Anticommutation bounds for the Kitaev–Ising model on a 13-site fragment of the honeycomb lattice

With Pauli matrices X, Y, Z on 13 sites, H is the sum of
ZᵢZⱼ + XᵢXⱼ on i–j = 2–3, 4–8, 6–9, 7–10, 11–13
ZᵢZⱼ + YᵢYⱼ on i–j = 1–4, 7–8, 9–10, 12–13
2ZᵢZⱼ on i–j = 2–6, 3–7, 4–5, 8–11, 10–12
Bound its lowest eigenvalue E₀.

Bounds, including those on the stars' eigenvalues, are rounded outwards (lower ones down, upper ones up). Percentages come from the printed bounds.

The 23 terms alone give E₀ ≥ −18×1 − 5×2 = −28. If strings P anticommute in pairs, (Σ cP)² = Σ c². Split H into such groups, and add up their minima:
  X₂X₃ + 2Z₃Z₇ ≥ −√5
  X₄X₈ + Y₁Y₄ + 2Z₄Z₅ ≥ −√6
  X₆X₉ + 2Z₂Z₆ ≥ −√5
  Z₇Z₁₀ + Y₇Y₈ ≥ −√2
  X₇X₁₀ + Y₉Y₁₀ + 2Z₁₀Z₁₂ ≥ −√6
  Z₁₁Z₁₃ + Y₁₂Y₁₃ ≥ −√2
  X₁₁X₁₃ + 2Z₈Z₁₁ ≥ −√5
  the 7 terms left, one by one, ≥ −7
So E₀ ≥ −7×1 − 3×√5 − 2×√6 − 2×√2 ≥ −21.436.

Halving some terms between two groups does better:
  Z₂Z₃ ≥ −1
  X₂X₃ + 2Z₃Z₇ ≥ −√5
  Z₄Z₈ + 0.5Y₇Y₈ ≥ −√1.25
  0.5X₄X₈ + Z₁Z₄ ≥ −√1.25
  0.5X₄X₈ + Y₁Y₄ + 2Z₄Z₅ ≥ −√5.25
  Z₆Z₉ + 0.5Y₉Y₁₀ ≥ −√1.25
  0.5X₆X₉ + Z₉Z₁₀ ≥ −√1.25
  0.5X₆X₉ + 2Z₂Z₆ ≥ −√4.25
  Z₇Z₁₀ + 0.5Y₇Y₈ ≥ −√1.25
  0.5X₇X₁₀ + Z₇Z₈ ≥ −√1.25
  0.5X₇X₁₀ + 0.5Y₉Y₁₀ + Z₁₀Z₁₂ ≥ −√1.5
  Z₁₁Z₁₃ + 0.5Y₁₂Y₁₃ ≥ −√1.25
  0.5X₁₁X₁₃ + Z₁₂Z₁₃ ≥ −√1.25
  0.5X₁₁X₁₃ + 2Z₈Z₁₁ ≥ −√4.25
  0.5Y₁₂Y₁₃ + Z₁₀Z₁₂ ≥ −√1.25
So E₀ ≥ −1 − √5 − 9×√1.25 − √5.25 − 2×√4.25 − √1.5 ≥ −20.938.

Or split H into stars, each with half of each of one site's bonds. Their lowest eigenvalues are at least −1 for {1,5}, −1.619 for {2,3,6,11,12}, −2.159 for {4,7,8,10} and −1.367 for {9,13}, so E₀ ≥ −21.465.

From above, take a stabilizer state with Z₂Z₃ = Z₄Z₈ = Z₆Z₉ = Z₇Z₁₀ = Z₁₁Z₁₃ = Z₁Z₄ = Z₇Z₈ = Z₉Z₁₀ = Z₁₂Z₁₃ = Z₂Z₆ = Z₄Z₅ = Z₈Z₁₁ = −1. Then Z₃Z₇ = Z₂Z₃·Z₆Z₉·Z₇Z₁₀·Z₉Z₁₀·Z₂Z₆ = −1 and Z₁₀Z₁₂ = Z₇Z₁₀·Z₁₁Z₁₃·Z₇Z₈·Z₁₂Z₁₃·Z₈Z₁₁ = −1. The other 9 terms average 0, as each anticommutes with one of these (X₂X₃ with Z₂Z₆, X₄X₈ with Z₁Z₄, X₆X₉ with Z₉Z₁₀, X₇X₁₀ with Z₇Z₈, X₁₁X₁₃ with Z₁₂Z₁₃, Y₁Y₄ with Z₄Z₈, Y₇Y₈ with Z₄Z₈, Y₉Y₁₀ with Z₆Z₉, …). So E₀ ≤ −5×2 − 9×1 = −19.

A Lanczos vector on 8192 states certifies E₀ ≤ −20.14987. Relative to that upper bound, the groups are 3.9% off, the stars 6.5% and the stabilizer state 5.7%. A moment bound minimizes ⟨H⟩ requiring only ⟨O†O⟩ ≥ 0, for O in the span of 1 and:
  the 39 single Paulis (128 moments after symmetry): no gain over −28
  the 23 terms, knowing only which anticommute (Lovász): E₀ ≥ −20.732, 2.9% off
  the terms, with their true products (245 moments): E₀ ≥ −20.732, 2.9% off
  + all strings on a site or bond (836 moments, 0.4 s): E₀ ≥ −20.298, 0.74% off
  + products of touching terms (1631 moments, 2 s): E₀ ≥ −20.1574, 0.037% off

Uncertified means of each type of term:
term | Lovász | last relaxation | a ground state
ZZ on 2–3, 4–8, 6–9, … | −0.941 | −0.960 | −0.961
XX | −0.368 | −0.249 | −0.245
ZZ on 1–4, 7–8, 9–10, … | −0.933 | −0.958 | −0.959
YY | −0.364 | −0.263 | −0.260
ZZ on 2–6, 3–7, 4–5, … | −0.900 | −0.923 | −0.924